Rydberg blockade on a 23-site patch of the kagome lattice, at detuning Δ = 1

23 atoms sit on a triangular grid of spacing 1 (dots are empty):
 .   1   2   .   .   .
   .   3   .   4   .
 5   6   7   8   9  10
  11   .  12   .  13
14  15  16  17  18  19
   .  20   .  21   .
 .  22  23   .   .   .
A radius of 1.3 blockades 36 pairs. No such pair may be doubly excited. In units of half the Rabi frequency, H = −Σ σˣᵢ − Δk on the allowed configurations, where k counts excited atoms and Δ = 1. Bound the lowest energy E₀.

Bounds, including those on Hψ/ψ, ⟨k⟩ and the cliques' levels, are rounded outwards (lower ones down, upper ones up). Widths come from the printed bounds.

Keeping the blockade only inside the cliques {1,2,3}, {4}, {5,6,11}, {7,8,12}, {9,10,13}, {14}, {15,16}, {17,18,21}, {19}, {20,22,23} enlarges the space, which can only lower the energy. Each clique is then a superatom whose drive grows as √size, with lowest level −(1 + √(1 + 4×3))/2 > −2.303, −(1 + √(1 + 4×2))/2 = −2 and −(1 + √(1 + 4×1))/2 > −1.619, so E₀ ≥ −6×2.303 − 2 − 3×1.619 = −20.675.

Off-diagonal elements are ≤ 0, so E₀ ≥ min Hψ/ψ for any ψ > 0 (Barta). The N(k) configurations with k excitations leave at most F(k) atoms free to be excited. Take ψ = 0.9ᵏ. Then Hψ/ψ (last column) is lowest for an excited set that leaves the most free:
k | N | such a set | its free atoms | F | −k/0.9 − k − 0.9F ≥
0 | 1 | {} | {1…23} | 23 | −20.7
1 | 23 | {1} | {4…23} | 20 | −20.12
2 | 217 | {4,10} | {1,2,3,5,6,7,11,12,14…23} | 18 | −20.43
3 | 1091 | {4,10,19} | {1,2,3,5,6,7,11,12,14,15,16,17,20,21,22,23} | 16 | −20.74
4 | 3181 | {4,10,19,21} | {1,2,3,5,6,7,11,12,14,15,16,20,22,23} | 14 | −21.05
5 | 5495 | {1,4,10,19,21} | {5,6,7,11,12,14,15,16,20,22,23} | 11 | −20.46
6 | 5531 | {4,5,10,14,19,21} | {1,2,3,7,12,16,20,22,23} | 9 | −20.77
7 | 3089 | {1,4,5,7,10,14,19} | {16,17,20,21,22,23} | 6 | −20.18
8 | 879 | {1,4,5,7,10,14,19,21} | {16,20,22,23} | 4 | −20.49
9 | 109 | {1,4,5,7,10,14,16,19,21} | {22,23} | 2 | −20.8
10 | 4 | {1,4,5,7,10,14,16,19,21,22} | {} | 0 | −21.12
So this ψ gives E₀ ≥ −21.12. From above, ψ = 0.9ᵏ weights the rows by N×0.81ᵏ ≈ 1, 18.6, 142, 580, 1369, 1916, 1562, 707, 163, 16.4, 0.486. The unrounded weights give ⟨k⟩ ≥ 5.076, so E₀ ≤ −(1 + 2/0.9)⟨k⟩ ≤ −16.35.

Now let ψ be any function of k. Barta gives E₀ ≥ −20.55 if every ratio r(k) = ψ(k+1)/ψ(k) has F(k)r(k) ≤ 20.55 − k − k/r(k−1). Rounding each down:
  r(0) = 20.55/23 → 0.8934
  r(1) = (20.55 − 1 − 1/0.8934)/20 → 0.9215
  r(2) = (20.55 − 2 − 2/0.9215)/18 → 0.9099
  r(3) = (20.55 − 3 − 3/0.9099)/16 → 0.8908
  r(4) = (20.55 − 4 − 4/0.8908)/14 → 0.8614
  r(5) = (20.55 − 5 − 5/0.8614)/11 → 0.8859
  r(6) = (20.55 − 6 − 6/0.8859)/9 → 0.8641
  r(7) = (20.55 − 7 − 7/0.8641)/6 → 0.9081
  r(8) = (20.55 − 8 − 8/0.9081)/4 → 0.935
  r(9) = (20.55 − 9 − 9/0.935)/2 → 0.9621
and finally 20.55 − 10 − 10/0.9621 ≈ 0.16 ≥ 0. This is a tridiagonal eigenproblem with squared off-diagonals (k+1)F(k) = 23, 40, 54, 64, 70, 66, 63, 48, 36, 20. Rayleigh's upper bound replaces F(k) by its mean (k+1)N(k+1)/N(k), giving 23, 2²×217/23 ≈ 37.7, 3²×1091/217 ≈ 45.2, 4²×3181/1091 ≈ 46.7, 5²×5495/3181 ≈ 43.2, 6²×5531/5495 ≈ 36.2, 7²×3089/5531 ≈ 27.4, 8²×879/3089 ≈ 18.2, 9²×109/879 ≈ 10.0, 10²×4/109 ≈ 3.67.

Or each excited atom brings its own factor:
atoms | neighbours | factor | true occupation ≈
1, 2, 22, 23 | 1: {2,3} | 0.91 | 0.30
4, 21 | 4: {8,9} | 1.25 | 0.61
5, 14 | 5: {6,11} | 1.18 | 0.60
10, 19 | 10: {9,13} | 1.28 | 0.64
3, 20 | 3: {1,2,6,7} | 0.56 | 0.04
6, 15 | 6: {3,5,7,11} | 0.65 | 0.05
7, 16 | 7: {3,6,8,12} | 1.1 | 0.46
8, 17 | 8: {4,7,9,12} | 0.5 | 0.04
9, 18 | 9: {4,8,10,13} | 0.39 | 0.02
11 | 11: {5,6,14,15} | 0.37 | 0.02
12 | 12: {7,8,16,17} | 0.7 | 0.08
13 | 13: {9,10,18,19} | 0.39 | 0.02
Of the 19,620 configurations, none is worse than the first of these three:
  none excited, all free: −4×0.91 − 2×0.56 − 2×1.25 − 2×1.18 − 2×0.65 − 2×1.1 − 2×0.5 − 3×0.39 − 2×1.28 − 0.37 − 0.7 ≥ −18.920
  {1,4,7,11,13,16,21,22} excited, none free: −8 − 2/0.91 − 2/1.25 − 2/1.1 − 1/0.37 − 1/0.39 ≥ −18.883
  {1,4,7,10,11,16,19,21,22} excited, none free: −9 − 2/0.91 − 2/1.25 − 2/1.1 − 2/1.28 − 1/0.37 ≥ −18.882
So E₀ ≥ −18.920, against −21.12 with one factor.

Barta's and Rayleigh's bounds, each optimized separately, with parameters counted after symmetry and widths relative to the 7.5077 that driving provably gains below −10:
  ψ(k), from the two tridiagonal eigenvalues (10 parameters): [−20.5480, −16.4129], 55%
  a factor per excited atom (12 parameters, 0.2 s): [−18.8827, −17.4688], 19%
  × a function of k (21 parameters, 0.3 s): [−18.3945, −17.4749], 12%
  × a factor per free atom (29 parameters, 1 s): [−17.6994, −17.5048], 2.6%
  × pair factors at distance 2 in the blockade graph (48 parameters, 2 s): [−17.6213, −17.5056], 1.5%
  eigenvector (all 19,620 configurations): [−17.5078, −17.5077]

Eigenvectors also give E₀ ≥ −16.0261 at Δ = 0.75 and −19.1522 at 1.25. By concavity in Δ, the ground state's ⟨k⟩ lies between 4(17.5077 − 16.0261) = 5.9264 and 4(19.1522 − 17.5077) = 6.578.